A particle in a convex hexagon

The vertices are A(2, 0), B(8, 3), C(9, 4), D(1, 7), E(0, 5) and F(0, 1). Bound the lowest eigenvalue λ of the continuum −∇² with hard walls.

Bounds are rounded outwards (lower ones down, upper ones up), and mean energies are rounded up. Gaps and errors come from the printed bounds.

Each side has a linear function d that vanishes on it, and a point's distance from it is d/|∇d|.

side | function | length | value at (3, 3) | length/distance
AB | d₁ = 2y + 2 − x | 3√5 | 5 | 3
BC | d₂ = y + 5 − x | √2 | 5 | 2/5
CD | d₃ = 59 − 3x − 8y | √73 | 26 | 73/26
DE | d₄ = 2x + 5 − y | √5 | 8 | 5/8
EF | d₅ = x | 4 | 3 | 4/3
FA | d₆ = x + 2y − 2 | √5 | 7 | 5/7

The area is S = 36.5, the perimeter P = 25.139, and the last column adds up to Q = 8.8803. As 4d₁ + d₃ + 7d₅ = 67, the inradius is R ≤ 67/(4√5 + √73 + 7) ≤ 2.737. With j = 2.4048255… the first zero of J₀, the classical inequalities for convex regions give:

name | inequality | bound
Hersch | λ ≥ (π/2R)² | 0.3293
Makai | λ ≥ (πP/4S)² | 0.2926
Faber–Krahn | λ ≥ πj²/S | 0.4977
Pólya–Szegő | λ ≤ j²Q/2S | 0.7036
Pólya | λ ≤ (πP/2S)² | 1.171

Next, |∇ψ|² = (1/2)(∂xψ − ∂yψ)² + (1/2)(∂xψ + ∂yψ)². The longest chords in these directions are 5×(1, −1) (between D and (6, 2)) and (53/11)×(1, 1) (between A and (75/11, 53/11)). On a chord t×v, the squared derivative along v costs at least π²/t², so λ ≥ π²(1/50 + 121/5618) ≥ 0.4099.

Barta's bound is the infimum of −∇²φ/φ for a positive φ. With φ = d₁^0.8 d₂^0.2 d₃^0.9 d₄^0.4 d₅^0.6 d₆^0.4 that ratio is

0.8/d₁² + 0.32/d₂² + 6.57/d₃² + 1.2/d₄² + 0.24/d₅² + 1.2/d₆² − 0.96/(d₁d₂) + 18.72/(d₁d₃) + 2.56/(d₁d₄) + 0.96/(d₁d₅) − 1.92/(d₁d₆) + 1.8/(d₂d₃) + 0.48/(d₂d₄) + 0.24/(d₂d₅) − 0.16/(d₂d₆) − 1.44/(d₃d₄) + 3.24/(d₃d₅) + 13.68/(d₃d₆) − 0.96/(d₄d₅) − 0.48/(d₅d₆).

Exact Bernstein coefficients on 14 triangles show it to be at least 0.378. At (2.6, 3.2), where d = (5.8, 5.6, 25.6, 7, 2.6, 7), it is 0.3795. This bound is below Faber–Krahn's.

Crouzeix–Raviart elements prove λ₂ ≥ 1.26, so Temple's bound is mean − variance/(1.26 − mean). The trial states are d₁d₂d₃d₄d₅d₆ times a polynomial. The mean energy and variance below belong to the polynomial that is best for Temple, and Rayleigh's upper bound has its own.

degree | terms | mean | variance | Temple | Rayleigh | gap/Rayleigh | time
0 | 1 | 0.8114 | 0.689 | no bound | 0.8114 | – | 9 ms
1 | 3 | 0.6343 | 0.11965 | 0.4430 | 0.6233 | 29% | 10 ms
2 | 6 | 0.63092 | 0.10382 | 0.4658 | 0.6049 | 23% | 10 ms
4 | 15 | 0.6646 | 0.08165 | 0.5274 | 0.5957 | 11% | 10 ms
6 | 28 | 0.66905 | 0.0690 | 0.5522 | 0.5934 | 6.9% | 20 ms
8 | 45 | 0.6735 | 0.0648 | 0.5630 | 0.59275 | 5.0% | 40 ms

Lehmann–Goerisch with 841 quintic finite-element functions gives 0.5922215 ≤ λ ≤ 0.5922219. Measured from the latter, Temple's error at degree 8 is about 55 times Rayleigh's. At B, with 161.6°, ψ grows as r^1.11, but these polynomials as r².